The magnetization curve of the spin-(1, ½, ½) Heisenberg twisted AB₂ chain

Each cell n ∈ ℤ has spins aₙ, bₙ and cₙ of lengths 1, ½ and ½ (ħ = 1), and

H = H₀ − h Sᶻ_total, with H₀ = Σₙ [−aₙ·bₙ − cₙ·aₙ₊₁ + 2 (aₙ·cₙ + bₙ·aₙ₊₁)].

Bound M, the ground state's Sᶻ per cell, for h ≥ 0.

Bounds on energies, M and h are rounded outwards (lower ones down, upper ones up). Widths come from the printed bounds.

Let e(h) be the ground-state energy per cell. At h = 1.2, the translates of

K = −a₂·b₂ − c₁·a₂ + 2 a₂·c₂ + 2 b₁·a₂ − 1.2 aᶻ₂ − 1.25 bᶻ₁ + 0.05 bᶻ₂ − 1.2 cᶻ₂

add up to H. The lowest sectors of K begin at −4.439 for total Sᶻ = −1 (11 states), −4.551 for 0 (14), −4.591 for 1 (11) and −3.862 for 2 (5). So e(1.2) ≥ −4.591.

Below, L ≤ e comes in the same way from clusters of up to eight spins, with the best added operator that cancels between translates. These are separate certificates, which are not printed, and L(1.2) = −4.379 improves on the bound from K. A matrix-product state with ⟨H₀⟩ ≤ ε and magnetization m (both rounded safely) gives e ≤ U = ε − hm, rounded up. Reversing all spins shows that M ≥ 0 for h > 0. A ground state at h is a trial state at h′, so (h′ − h)M ≤ U(h) − L(h′), and the best h′ on each side gives the last column. A cluster certificate proves M = 2 for h > 4.001.

h | ε | m | U | L | proved M
0 | −4.3128 | 0 | −4.3128 | −4.341 | within ±0.046
0.4 | −4.3128 | 0 | −4.3128 | −4.343 | 0 to 0.083
0.8 | −4.3128 | 0 | −4.3128 | −4.349 | 0 to 0.17
1.2 | −4.1142 | 0.1842 | −4.3352 | −4.379 | 0 to 0.44
1.6 | −3.793 | 0.414 | −4.4554 | −4.509 | 0.19 to 0.67
2 | −3.3822 | 0.6422 | −4.6666 | −4.723 | 0.39 to 0.88
2.4 | −2.8769 | 0.8718 | −4.9692 | −5.018 | 0.61 to 1.09
2.8 | −2.5567 | 1 | −5.3567 | −5.405 | 0.84 to 1.20
3.2 | −1.948 | 1.1994 | −5.786 | −5.834 | 0.96 to 1.43
3.6 | −0.9391 | 1.4955 | −6.3229 | −6.357 | 1.22 to 1.70
4 | 1.00001 | 2 | −6.99999 | −7.00001 | 1.60 to 2
4.4 | 1 | 2 | −7.8 | −7.8 | 2

The trial energy −4.3128 exceeds L(1.2) by at most 0.0662, so M ≤ 0.0662/(1.2 − h) below 1.2. For 0 < h ≤ 0.6, this keeps M within 0 to 0.12. The trial state at h = 0 has, averaged over n, ⟨aₙ·bₙ⟩ = 0.277, ⟨cₙ·aₙ₊₁⟩ = 0.277, ⟨aₙ·cₙ⟩ = −0.940 and ⟨bₙ·aₙ₊₁⟩ = −0.940.

At h = 0.4, the rows 0 and 1.2 give (−4.341 + 4.3128)/0.4 ≤ M ≤ (−4.3128 + 4.379)/0.8. That interval depends on the cluster (a run of sites in the order a₁, b₁, c₁, a₂, …) as follows. The row b₁…c₂ beats the −4.591 of K on the same cluster, because K has only simple weights and no other added operator.

best of up to three clusters of each length, by the sum of both L | L(0) | L(1.2) | M(0.4) | width, as a part of saturation | time
a₁…a₂ | −4.77201 | −4.804 | 0 to 0.62 | 31% | 0.1 s
b₁…c₂ | −4.459 | −4.563 | 0 to 0.32 | 16% | 0.1 s
a₁…c₂ | −4.459 | −4.484 | 0 to 0.22 | 11% | 0.3 s
a₁…a₃ | −4.363 | −4.397 | 0 to 0.11 | 5.5% | 1 s
first table (up to 8 spins) | −4.341 | −4.379 | 0 to 0.083 | 4.2% | 3 s

The rounded table can't prove an exactly flat plateau, but it limits how wide one can be. A state of magnetization M has ⟨H₀⟩ ≥ L + hM for every row of the first table. To be a ground state it must lie at or below every trial energy, which is possible only between the fields listed here for chosen values of M.

M | ⟨H₀⟩ ≥ | lowest h | highest h
0 | −4.341 | 0 | (−4.1142 + 4.341)/0.1842 ≤ 1.24
1 | −2.605 | (−2.605 + 3.3822)/(1 − 0.6422) ≥ 2.17 | (−1.948 + 2.605)/(1.1994 − 1) ≤ 3.30